H₄³⁺ as an irregular cluster: a lower bound from the local energy, built term by term

An electron moves around these fixed nuclei, with positions (x, y, z) in bohr:
  1: charge 1 at (1.4, 0.4, 1.3)
  2: charge 1 at (−0.9, −1.5, 0)
  3: charge 1 at (−3.2, 0.8, −0.3)
  4: charge 1 at (2.7, 0.3, −1)
E is the ground-state energy. In atomic units, without the constant repulsion between the nuclei, H = −∇²/2 + V, where V is the sum over the nuclei of −(charge)/(distance from the nucleus). Write Δ for ∇².
A variational calculation with many Gaussians gives E ≈ −1.4926 (computed). The task is to prove a lower bound without a basis set.

Terms that are alike share a coefficient, and are written as sums:
  Σ is over all the nuclei
  Σ_A is over nucleus 1
  Σ_B is over nucleus 2
  Σ_C is over nucleus 3
  Σ_D is over nucleus 4
  Σ_L is over the pair (1, 2), 3.3 apart
  Σ_M is over the pair (2, 3), 3.3 apart
  Σ_N is over the pair (2, 4), 4.1 apart
  Σ_T is over the triple (1, 2, 4)
Inside a sum, a, b and d are the electron's distances from the first, second and third nucleus. So |∇a| = 1 and Δa = 2/a, and c = ∇a·∇b is the cosine of the angle between the directions to the two nuclei. Also r² = x² + y² + z².

The local energy of φ = exp(−S) is
  W = Hφ/φ = V + ΔS/2 − |∇S|²/2.
For any state ψ, integration by parts gives ⟨ψ|H − W|ψ⟩ = ∫|∇ψ − ψ∇φ/φ|²/2 ≥ 0, so E ≥ inf W (Barta's inequality). Here S must be finite inside the region. It may have cusps, but no kink across a surface, which would add a delta function to W. W is concave in the coefficients of S, so optimizing them is a convex problem with one constraint for each configuration, and only a few constraints are active. Adding a multiple of f to S changes W at the rate Δf/2 − ∇S·∇f. It can raise the best bound by at most its coefficient times the sum of these rates, weighted by the active constraints' Lagrange multipliers. Limits are for ε → 0⁺. Where W diverges, the constraint is that its leading coefficient is not negative, and the rates are those of that coefficient. The rates use the printed coefficients. Multipliers and optimized values are only computed. The multipliers add up to 1, apart from those where W diverges, and negligible ones are left out. “Proved” means that W ≥ the bound was verified for all configurations by interval arithmetic on boxes, with 1/r as a coordinate far away, and with each pole bounded through its coefficient. Proved bounds are rounded down, and the gaps and their percentages come from the bounds and E as printed.

Start with S = α Σ_A(a) + β Σ_B(a) + γ Σ_C(a) + δ Σ_D(a), a product of orbitals on all the nuclei. W's poles at the nuclei must not be negative, so α ≥ 1, β ≥ 1, γ ≥ 1 and δ ≥ 1. But far away all the ∇a are parallel, so |∇S|² tends to at least 16, and the best bound is only −8. S needs each cusp only near its own nucleus.

Each new term comes from a scan of simple ones, with additive constants sized from the variational calculation. Every candidate in turn is added, with all the coefficients roughly optimized, and one is picked by how close its bound comes to the computed E, with a penalty for a long formula. The other candidates shown are sampled afterwards, favouring those that gain, but leaving out any that beat it or nearly tie. Pairs of the candidates shown are tried too, though some may be skipped. A pair is kept only if it looks clearly better than those tried that include the term picked and have no tiny coefficient. The search also tries dropping a term that it added earlier, or changing any additive constant in it. These tries are reported only when they are adopted.

Round 1. About 330 candidates are tried for a term ηf, including these:
  f = Σ_M(a/(1 + b)), Δf = Σ_M(2/(a(1 + b)) − 2a/(b(1 + b)²) − 2c/(1 + b)² + 2a/(1 + b)³).
  f = Σ_C(1/(0.5 + a²)), Δf = Σ_C(8a²/(0.5 + a²)³ − 6/(0.5 + a²)²).
  f = ln(Σ(exp(−0.8a))), for which, with m for the sum, ∇m = Σ((−0.8 exp(−0.8a))∇a), Δm = Σ((0.64 − 1.6/a) exp(−0.8a)) and Δf = Δm/m − |∇m|²/m².
  f = Σ_M(a/(0.5 + b)), Δf = Σ_M(2/(a(0.5 + b)) − 2a/(b(0.5 + b)²) − 2c/(0.5 + b)² + 2a/(0.5 + b)³).
With all the coefficients optimized again:
  f | best η | bound
  Σ_M(a/(1 + b)) | −1.1 | −6.81
  Σ_C(1/(0.5 + a²)) | no gain (meaning under about 1% of what is left to gain)
  ln(Σ(exp(−0.8a))) | −1.4 | −1.56
  Σ_M(a/(0.5 + b)) | −0.027 | −7.36
Keep ln(Σ(exp(−0.8a))), so that S = α Σ_A(a) + β Σ_B(a) + γ Σ_C(a) + δ Σ_D(a) + η ln(Σ(exp(−0.8a))).
With η = −1.44, δ = 0.07, γ = 0.04, β = 0.07 and α = 0.1, E ≥ −1.567 is proved, which leaves a gap of 0.074 to the computed E.
At the optimum, the active constraints are:
  (1) (0.74, 0.46, 0.02), 1.4 from nucleus 1: multiplier 0.5
  (2) (2.05, 0.37, 1.6), 0.72 from nucleus 1: multiplier 0.32
  (3) (−1.37, −1.86, −0.08), 0.60 from nucleus 2: multiplier 0.16
  (4) (1.7, −0.7, 0.8), 1.2 from nucleus 1: multiplier 0.02

Round 2. About 320 candidates are tried for a term ζf, including these:
  f = ln(Σ(1/(3 + a))), for which, with m for the sum, ∇m = Σ((−1/(3 + a)²)∇a), Δm = Σ(2/(3 + a)³ − 2/(a(3 + a)²)) and Δf = Δm/m − |∇m|²/m².
  f = ln(0.5 Σ_A(exp(−a)) + Σ_B(exp(−a)) + Σ_C(exp(−a)) + Σ_D(exp(−a))).
  f = Σ_N(ln(2 + ab)), Δf = Σ_N(2a/(b(2 + ab)) + 2b/(a(2 + ab)) + 2c/(2 + ab) − a²/(2 + ab)² − b²/(2 + ab)² − 2abc/(2 + ab)²).
  f = ln(0.5 Σ_A(exp(−1.2a)) + Σ_B(exp(−1.2a)) + Σ_C(exp(−1.2a)) + Σ_D(exp(−1.2a))).
  f = z²/(2 + r²), Δf = 2/(2 + r²) − 14z²/(2 + r²)² + 8r²z²/(2 + r²)³.
  f = Σ_B(1/(5 + a²)), Δf = Σ_B(8a²/(5 + a²)³ − 6/(5 + a²)²).
  f = Σ_L(1/(5 + ab)), Δf = Σ_L(−2a/(b(5 + ab)²) − 2b/(a(5 + ab)²) − 2c/(5 + ab)² + 2a²/(5 + ab)³ + 2b²/(5 + ab)³ + 4abc/(5 + ab)³).
With all the coefficients optimized again:
  f | rates at (1), (2), (3), (4) | weighted sum | best ζ | bound
  ln(Σ(1/(3 + a))) | −0.028, 0.057, 0.034, 0.013 | 0.0099 | 1.3 | −1.554
  ln(0.5 Σ_A(exp(−a)) + Σ_B(exp(−a)) + Σ_C(exp(−a)) + Σ_D(exp(−a))) | 0.12, 0.083, −0.28, 0.21 | 0.046 | 0.48 | −1.547
  Σ_N(ln(2 + ab)) | 0.11, −0.28, −0.13, 0.033 | −0.055 | −0.025 | −1.564
  ln(0.5 Σ_A(exp(−1.2a)) + Σ_B(exp(−1.2a)) + Σ_C(exp(−1.2a)) + Σ_D(exp(−1.2a))) | 0.24, 0.034, −0.39, 0.32 | 0.075 | 0.23 | −1.550
  z²/(2 + r²) | 0.37, −0.070, 0.13, 0.11 | 0.19 | 0.037 | −1.559
  Σ_B(1/(5 + a²)) | −0.0056, 0.021, −0.042, 0.000046 | −0.0028 | −0.70 | −1.564
  Σ_L(1/(5 + ab)) | 0.000074, 0.026, 0.014, 0.0087 | 0.011 | 0.59 | −1.560
Keep ln(0.5 Σ_A(exp(−a)) + Σ_B(exp(−a)) + Σ_C(exp(−a)) + Σ_D(exp(−a))), so that S = α Σ_A(a) + β Σ_B(a) + γ Σ_C(a) + δ Σ_D(a) + η ln(Σ(exp(−0.8a))) + ζ ln(0.5 Σ_A(exp(−a)) + Σ_B(exp(−a)) + Σ_C(exp(−a)) + Σ_D(exp(−a))).
With ζ = 0.5, η = −2.12, δ = 0.05, γ = 0.033, β = 0.076 and α = 0.057, E ≥ −1.549 is proved, which leaves a gap of 0.056.
At the optimum, the active constraints are:
  (1) (1.17, 0.65, −0.14), 1.5 from nucleus 1: multiplier 0.49
  (2) (−1.2, −1.9, 0.4), 0.64 from nucleus 2: multiplier 0.2
  (3) (2.01, 0.53, 1.62), 0.70 from nucleus 1: multiplier 0.19
  (4) (−1, −1.4, 0.9), 0.91 from nucleus 2: multiplier 0.12

Round 3. About 310 candidates are tried for a term κf, including these:
  f = Σ_T(abd/(a + b + d)³).
  f = ln(Σ(1/(3 + a))).
  f = Σ_C(a²/(1 + a)), Δf = Σ_C(6/(1 + a) − 6a/(1 + a)² + 2a²/(1 + a)³).
  f = Σ_C(a²/(5 + a)), Δf = Σ_C(6/(5 + a) − 6a/(5 + a)² + 2a²/(5 + a)³).
With all the coefficients optimized again:
  f | rates at (1), (2), (3), (4) | weighted sum | best κ | bound
  Σ_T(abd/(a + b + d)³) | −0.0099, 0.000075, −0.0046, −0.0030 | −0.0061 | −1.8 | −1.539
  ln(Σ(1/(3 + a))) | −0.025, 0.040, 0.060, 0.024 | 0.010 | 1.3 | −1.537
  Σ_C(a²/(1 + a)) | 0.452, −0.181, −0.950, 0.0169 | 0.0068 | 0.11 | −1.547
  Σ_C(a²/(5 + a)) | 0.36, −0.090, −0.74, 0.046 | 0.023 | 0.067 | −1.547
Keep ln(Σ(1/(3 + a))), so that S = α Σ_A(a) + β Σ_B(a) + γ Σ_C(a) + δ Σ_D(a) + η ln(Σ(exp(−0.8a))) + ζ ln(0.5 Σ_A(exp(−a)) + Σ_B(exp(−a)) + Σ_C(exp(−a)) + Σ_D(exp(−a))) + κ ln(Σ(1/(3 + a))).
With κ = 1.3, ζ = 0.4, η = −2.15, δ = 0.096, γ = 0.068, β = 0.104 and α = 0.09, E ≥ −1.538 is proved, which leaves a gap of 0.045.
At the optimum, the active constraints with the largest multipliers are:
  (1) (−1.07, −1.06, 1.18), 1.3 from nucleus 2: multiplier 0.37
  (2) (0.9, 0.7, −0.2), 1.6 from nucleus 1: multiplier 0.29
  (3) (2.16, −0.65, 0.62), 1.5 from nucleus 1: multiplier 0.16
  (4) (2.09, 0.56, 1.57), 0.76 from nucleus 1: multiplier 0.13

Round 4. About 310 candidates are tried for a term νf, including these:
  f = ln(Σ_A(exp(−a)) + Σ_B(exp(−a)) + 2 Σ_C(exp(−a)) + Σ_D(exp(−a))).
  f = ln(Σ_A(exp(−0.5a)) + Σ_B(exp(−0.5a)) + 0.5 Σ_C(exp(−0.5a)) + Σ_D(exp(−0.5a))).
  f = ln(Σ_A(exp(−a)) + Σ_B(exp(−a)) + 0.5 Σ_C(exp(−a)) + Σ_D(exp(−a))).
  f = ln(Σ_A(exp(−2a)) + Σ_B(exp(−2a)) + Σ_C(exp(−2a)) + 2 Σ_D(exp(−2a))).
With all the coefficients optimized again:
  f | best ν | bound
  ln(Σ_A(exp(−a)) + Σ_B(exp(−a)) + 2 Σ_C(exp(−a)) + Σ_D(exp(−a))) | 0.56 | −1.528
  ln(Σ_A(exp(−0.5a)) + Σ_B(exp(−0.5a)) + 0.5 Σ_C(exp(−0.5a)) + Σ_D(exp(−0.5a))) | −1.3 | −1.529
  ln(Σ_A(exp(−a)) + Σ_B(exp(−a)) + 0.5 Σ_C(exp(−a)) + Σ_D(exp(−a))) | no gain
  ln(Σ_A(exp(−2a)) + Σ_B(exp(−2a)) + Σ_C(exp(−2a)) + 2 Σ_D(exp(−2a))) | 0.018 | −1.536
Keep ln(Σ_A(exp(−a)) + Σ_B(exp(−a)) + 2 Σ_C(exp(−a)) + Σ_D(exp(−a))), so that S = α Σ_A(a) + β Σ_B(a) + γ Σ_C(a) + δ Σ_D(a) + η ln(Σ(exp(−0.8a))) + ζ ln(0.5 Σ_A(exp(−a)) + Σ_B(exp(−a)) + Σ_C(exp(−a)) + Σ_D(exp(−a))) + κ ln(Σ(1/(3 + a))) + ν ln(Σ_A(exp(−a)) + Σ_B(exp(−a)) + 2 Σ_C(exp(−a)) + Σ_D(exp(−a))).
With ν = 0.6, κ = 1.3, ζ = 0.4, η = −2.98, δ = 0.075, γ = 0.057, β = 0.072 and α = 0.08, E ≥ −1.529 is proved, which leaves a gap of 0.036.
At the optimum, the active constraints are:
  (1) (−0.56, 0.04, −0.23), 1.6 from nucleus 2: multiplier 0.46
  (2) (2, −0.2, 1.7), 0.94 from nucleus 1: multiplier 0.35
  (3) (−1.1, −1.56, 1.06), 1.1 from nucleus 2: multiplier 0.19
  (4) (2.7 + ε, 0.3, −1), on nucleus 4: εW → δ − 0.686η − 0.949ζ − 0.146κ − 0.916ν − 1 (to three digits), multiplier 0.12
  (5) (ε − 0.9, −1.5, 0), on nucleus 2: εW → β − 0.676η − 0.932ζ − 0.14κ − 0.884ν − 1 (to three digits), multiplier 0.086

Round 5. About 300 candidates are tried for a term τf, including these:
  f = Σ_B(1/(2 + a²)), Δf = Σ_B(8a²/(2 + a²)³ − 6/(2 + a²)²).
  f = Σ_L(ln(a + b)), Δf = Σ_L(2/(a(a + b)) + 2/(b(a + b)) − 2(1 + c)/(a + b)²).
  f = Σ_M(1/(0.5 + ab)), Δf = Σ_M(−2a/(b(0.5 + ab)²) − 2b/(a(0.5 + ab)²) − 2c/(0.5 + ab)² + 2a²/(0.5 + ab)³ + 2b²/(0.5 + ab)³ + 4abc/(0.5 + ab)³).
  f = Σ_T(ln(a + b + d)).
With all the coefficients optimized again:
  f | rates at (1), (2), (3), (4), (5) | weighted sum | best τ | bound
  Σ_B(1/(2 + a²)) | 0.030, 0.025, 0.070, 0, 0 | 0.036 | 0.064 | −1.526
  Σ_L(ln(a + b)) | 0.034, −0.19, −0.12, 0, 0.31 | −0.047 | −0.18 | −1.522
  Σ_M(1/(0.5 + ab)) | 0.016, 0.020, 0.21, 0, −13 | −1.1 | no gain
  Σ_T(ln(a + b + d)) | 0.042, −0.16, −0.14, 0.15, 0.14 | −0.033 | −0.15 | −1.524
Keep Σ_L(ln(a + b)), so that S = α Σ_A(a) + β Σ_B(a) + γ Σ_C(a) + δ Σ_D(a) + η ln(Σ(exp(−0.8a))) + ζ ln(0.5 Σ_A(exp(−a)) + Σ_B(exp(−a)) + Σ_C(exp(−a)) + Σ_D(exp(−a))) + κ ln(Σ(1/(3 + a))) + ν ln(Σ_A(exp(−a)) + Σ_B(exp(−a)) + 2 Σ_C(exp(−a)) + Σ_D(exp(−a))) + τ Σ_L(ln(a + b)).
With τ = −0.18, ν = 0.65, κ = 0.8, ζ = 0.34, η = −2.9, δ = 0.05, γ = 0.043, β = 0.1 and α = 0.128, E ≥ −1.524 is proved, which leaves a gap of 0.031.
At the optimum, the active constraints with the largest multipliers, apart from those where W diverges, are:
  (1) (−0.5, −0.4, −0.1), 1.2 from nucleus 2: multiplier 0.37
  (2) (2.15, 0.11, 1.78), 0.94 from nucleus 1: multiplier 0.24
  (3) (1.6, 1.7, 1.3), 1.3 from nucleus 1: multiplier 0.23
  (4) (−0.8, 0.5, −0.4), 2.0 from nucleus 2: multiplier 0.12

Round 6. About 300 candidates are tried for a term ξf, including these:
  f = √(5 + r²), Δf = 3/√(5 + r²) − r²/((5 + r²)√(5 + r²)).
  f = Σ_B(a²/(0.5 + a)), Δf = Σ_B(6/(0.5 + a) − 6a/(0.5 + a)² + 2a²/(0.5 + a)³).
  f = ln(Σ(1/(0.5 + a)⁴)), for which, with m for the sum, ∇m = Σ((−4/(0.5 + a)⁵)∇a), Δm = Σ(20/(0.5 + a)⁶ − 8/(a(0.5 + a)⁵)) and Δf = Δm/m − |∇m|²/m².
  f = ln(Σ_A(exp(−0.8a)) + 0.5 Σ_B(exp(−0.8a)) + Σ_C(exp(−0.8a)) + Σ_D(exp(−0.8a))).
  f = Σ_L(1/(0.5 + ab)), Δf = Σ_L(−2a/(b(0.5 + ab)²) − 2b/(a(0.5 + ab)²) − 2c/(0.5 + ab)² + 2a²/(0.5 + ab)³ + 2b²/(0.5 + ab)³ + 4abc/(0.5 + ab)³).
With all the coefficients optimized again:
  f | best ξ | bound
  √(5 + r²) | 0.10 | −1.5193
  Σ_B(a²/(0.5 + a)) | −0.014 | −1.5201
  ln(Σ(1/(0.5 + a)⁴)) | −0.0051 | −1.5203
  ln(Σ_A(exp(−0.8a)) + 0.5 Σ_B(exp(−0.8a)) + Σ_C(exp(−0.8a)) + Σ_D(exp(−0.8a))) | 0.49 | −1.5167
  Σ_L(1/(0.5 + ab)) | −0.0026 | −1.5206
Keep ln(Σ_A(exp(−0.8a)) + 0.5 Σ_B(exp(−0.8a)) + Σ_C(exp(−0.8a)) + Σ_D(exp(−0.8a))), so that S = α Σ_A(a) + β Σ_B(a) + γ Σ_C(a) + δ Σ_D(a) + η ln(Σ(exp(−0.8a))) + ζ ln(0.5 Σ_A(exp(−a)) + Σ_B(exp(−a)) + Σ_C(exp(−a)) + Σ_D(exp(−a))) + κ ln(Σ(1/(3 + a))) + ν ln(Σ_A(exp(−a)) + Σ_B(exp(−a)) + 2 Σ_C(exp(−a)) + Σ_D(exp(−a))) + τ Σ_L(ln(a + b)) + ξ ln(Σ_A(exp(−0.8a)) + 0.5 Σ_B(exp(−0.8a)) + Σ_C(exp(−0.8a)) + Σ_D(exp(−0.8a))).
With ξ = 0.5, τ = −0.17, ν = 0.5, κ = 1, ζ = 0.56, η = −3.5, δ = 0.082, γ = 0.05, β = 0.087 and α = 0.126, E ≥ −1.518 is proved, which leaves a gap of 0.025.

In all, S = 0.126 Σ_A(a) + 0.087 Σ_B(a) + 0.05 Σ_C(a) + 0.082 Σ_D(a) − 3.5 ln(Σ(exp(−0.8a))) + 0.56 ln(0.5 Σ_A(exp(−a)) + Σ_B(exp(−a)) + Σ_C(exp(−a)) + Σ_D(exp(−a))) + ln(Σ(1/(3 + a))) + 0.5 ln(Σ_A(exp(−a)) + Σ_B(exp(−a)) + 2 Σ_C(exp(−a)) + Σ_D(exp(−a))) − 0.17 Σ_L(ln(a + b)) + 0.5 ln(Σ_A(exp(−0.8a)) + 0.5 Σ_B(exp(−0.8a)) + Σ_C(exp(−0.8a)) + Σ_D(exp(−0.8a)))
gives E ≥ −1.518. The gap is 1.7% of the binding energy, −E.